The best shape of cluster for the pair-hopping model on a two-dimensional net with 8-rings and two sites per cell at n = 1

Spin-½ electrons move on an infinite two-dimensional lattice with sites A and B in each cell. Each cell's bonds, with the far end's cell offset in brackets, are of two types:
  α: A–B
  β: A–A(0,1), B–B(1,1)
Each site has three bonds.

  H = Σ_bonds [−t T_ij − W P_ij] + Σ_sites (U/2) q_i²,

with T_ij = Σ_σ (c†_iσ c_jσ + h.c.), q_i = n_i − 1 and P_ij = c†_i↑ c†_i↓ c_j↓ c_j↑ + h.c. Here t = 1, W = −1 and U = 2. There is n = 1 electron per site, and e is the ground-state energy per site.

Which of these clusters of six sites gives the highest lower bound on e? Sites are named by position, so B10 is site B of cell (1,0).
  (a) A00 B00 A01 A02 A03 A04
  (b) A00 A01 B01 A02 A03 A04
  (c) A00 A01 A02 B02 A03 A04
  (d) A00 B00 A01 A02 A03 B11
  (e) A00 B00 A01 A02 B02 A03
  (f) A00 B00 A01 A02 B02 B11
  (g) A00 B00 A10 A11 B11 A12
  (h) A00 B00 A01 B01 B11 B12
  (i) A00 B00 A01 B01 A11 B11

Bounds are rounded outwards (lower ones down, upper ones up), and a tiny safety margin can shift even round values. Gaps come from the printed numbers.

Averaging a ground state over the lattice's symmetries keeps its energy and gives equivalent terms equal means. All sites are equivalent. So if a cluster operator h has the same total coefficient, for each type of term, as one cell of H, then 2e = ⟨h⟩, which is at least the lowest level λ of h over all sectors of particle number and Sᶻ. Particle–hole symmetry makes a chemical potential unnecessary. A cluster's means refer to the lowest state of h, or to a mixture if there are several. A cell has one α bond and two β bonds, so with the sites numbered as listed, equal weights are:
cluster | bonds | shape | weight of a bond (α, β) | of a site
(a) | α 12, β 13 34 45 56 | path | 1, 1/2 | 1/3
(b) | α 23, β 12 24 45 56 | tree | 1, 1/2 | 1/3
(c) | α 34, β 12 23 35 56 | tree | 1, 1/2 | 1/3
(d) | α 12, β 13 26 34 45 | path | 1, 1/2 | 1/3
(e) | α 12 45, β 13 34 46 | tree | 1/2, 2/3 | 1/3
(f) | α 12 45, β 13 26 34 | path | 1/2, 2/3 | 1/3
(g) | α 12 45, β 25 34 46 | tree | 1/2, 2/3 | 1/3
(h) | α 12 34, β 13 25 46 | path | 1/2, 2/3 | 1/3
(i) | α 12 34 56, β 13 26 | path | 1/3, 1 | 1/3

Upper bounds come from trial states. Uncorrelated sites, filled at random so as to minimize just the on-site terms, have energy 0. A Hartree–Fock state in a doubled cell (local spins up to 0.22, hardly any net spin) gives e ≤ −0.8488. Separate strips holding 8/9 of the bonds, in matrix-product states of bond dimension 120, give e ≤ −0.8389. A gap is the distance from a lower bound to −0.8488, relative to the energy 0.8488 gained over the uncorrelated sites.

N lists the particle numbers in one optimal mixture, with uncertified probabilities.
cluster | equal weights | optimized weights | gap | N | seconds
(a) | −1.4549 | −1.3511 | 59% | 5 (0.08), 6 (0.85), 7 (0.07) | 0.5
(b) | −1.3005 | −1.1450 | 35% | 5 (0.065), 6 (0.869), 7 (0.066) | 1
(c) | −1.4199 | −1.1451 | 35% | 5 (0.096), 6 (0.808), 7 (0.096) | 0.4
(d) | −1.3772 | −1.3255 | 56% | 5 (0.007), 6 (0.986), 7 (0.007) | 0.4
(e) | −1.2541 | −1.1448 | 35% | 5 (0.067), 6 (0.866), 7 (0.067) | 0.9
(f) | −1.3999 | −1.3254 | 56% | 6 | 0.4
(g) | −1.2662 | −1.1448 | 35% | 5 (0.067), 6 (0.866), 7 (0.067) | 0.4
(h) | −1.4412 | −1.4125 | 66% | 6 | 0.2
(i) | −1.4734 | −1.4124 | 66% | 6 | 0.2

Clusters (e) and (g) tie for best after optimization, while with equal weights (e) is best. Reweighting helps (c) most, by 0.2748.

The weights of (h) round to
  h = −(T_12 + T_34)/2 − 1.54 T_13 − 0.46(T_25 + T_46)/2 + (P_12 + P_34)/2 + 1.56 P_13 + 0.44(P_25 + P_46)/2 + 1.44(q_1² + q_3²)/2 + 0.5(q_2² + q_4²)/2 + 0.06(q_5² + q_6²)/2.
With 0, 1, 2, … electrons the lowest levels are about 2.00, −0.38, −1.79, −2.25, −2.59, −2.73, −2.825, −2.73, −2.59, −2.25, −1.79, −0.38, 2.00. The proved minimum gives e ≥ −2.8250/2 = −1.4125.

For (e), h is the sum over rows of the coefficient times the average of the operators.
operators | equal share | mean at equal shares (uncertified) | optimized coefficient, rounded
T_ij on α bonds, total −1:
  T_12 | 1/2 | 1.22 | −0.02
  T_45 | 1/2 | 0.94 | −0.98
T_ij on β bonds, total −2:
  T_13 | 1/3 | 1.30 | −0.06
  T_34 | 1/3 | 0.99 | −0.98
  T_46 | 1/3 | 1.27 | −0.96
q_i², total 2:
  q_1² | 1/6 | 0.35 | 0.01
  q_2² | 1/6 | 0.23 | 0
  q_3² | 1/6 | 0.35 | 0.23
  q_4² | 1/6 | 0.38 | 1.54
  q_5² | 1/6 | 0.17 | 0.11
  q_6² | 1/6 | 0.26 | 0.11
P_ij on α bonds, total 1:
  P_12 | 1/2 | 0.14 | 0.04
  P_45 | 1/2 | 0.09 | 0.96
P_ij on β bonds, total 2:
  P_13 | 1/3 | 0.15 | 0.07
  P_34 | 1/3 | 0.08 | 0.93
  P_46 | 1/3 | 0.15 | 1
The levels are about 2.00, −0.67, −2.12, −2.22, −2.278, −2.291, −2.292, −2.291, −2.278, −2.22, −2.12, −0.67, 2.00. The proved minimum gives e ≥ −2.2922/2 = −1.1461. A separate certificate, not shown, has less rounded coefficients, and its own minimum over all particle numbers gives −1.1448. Equal weights let ⟨T_13⟩ exceed ⟨T_34⟩ by 0.31, and the optimum brings both to about 1.06.

The gap 0.2960 of (e) splits among the terms of H by the difference of their uncertified means:
term | coefficient per site | mean in the bound | in the best trial state | part of the gap
T_ij on α bonds | −0.5 | 1.089 | 0.931 | 0.079
T_ij on β bonds | −1 | 1.064 | 0.949 | 0.115
q_i² | 1 | 0.334 | 0.399 | 0.065
P_ij on α bonds | 0.5 | 0.091 | 0.108 | 0.009
P_ij on β bonds | 1 | 0.085 | 0.113 | 0.028

Two shapes can share H, each adding its own λ. Pairing (e) with (g) gives −1.1447, and pairing it with (a), (b), (c), (d), (f), (h) or (i) gains nothing at this precision.

Result: −1.1447 ≤ e ≤ −0.8488, a gap of 35%. The lower bound comes from pairing (e) with (g), by a separate certificate that is not shown.

With U and W set to zero, the optimized bounds become (a) −2.0360, (b) −1.7321, (c) −1.7321, (d) −2.0001, (e) −1.7321, (f) −2.0001, (g) −1.7321, (h) −2.1548 and (i) −2.1548, so now (b), (c), (e) and (g) tie for best.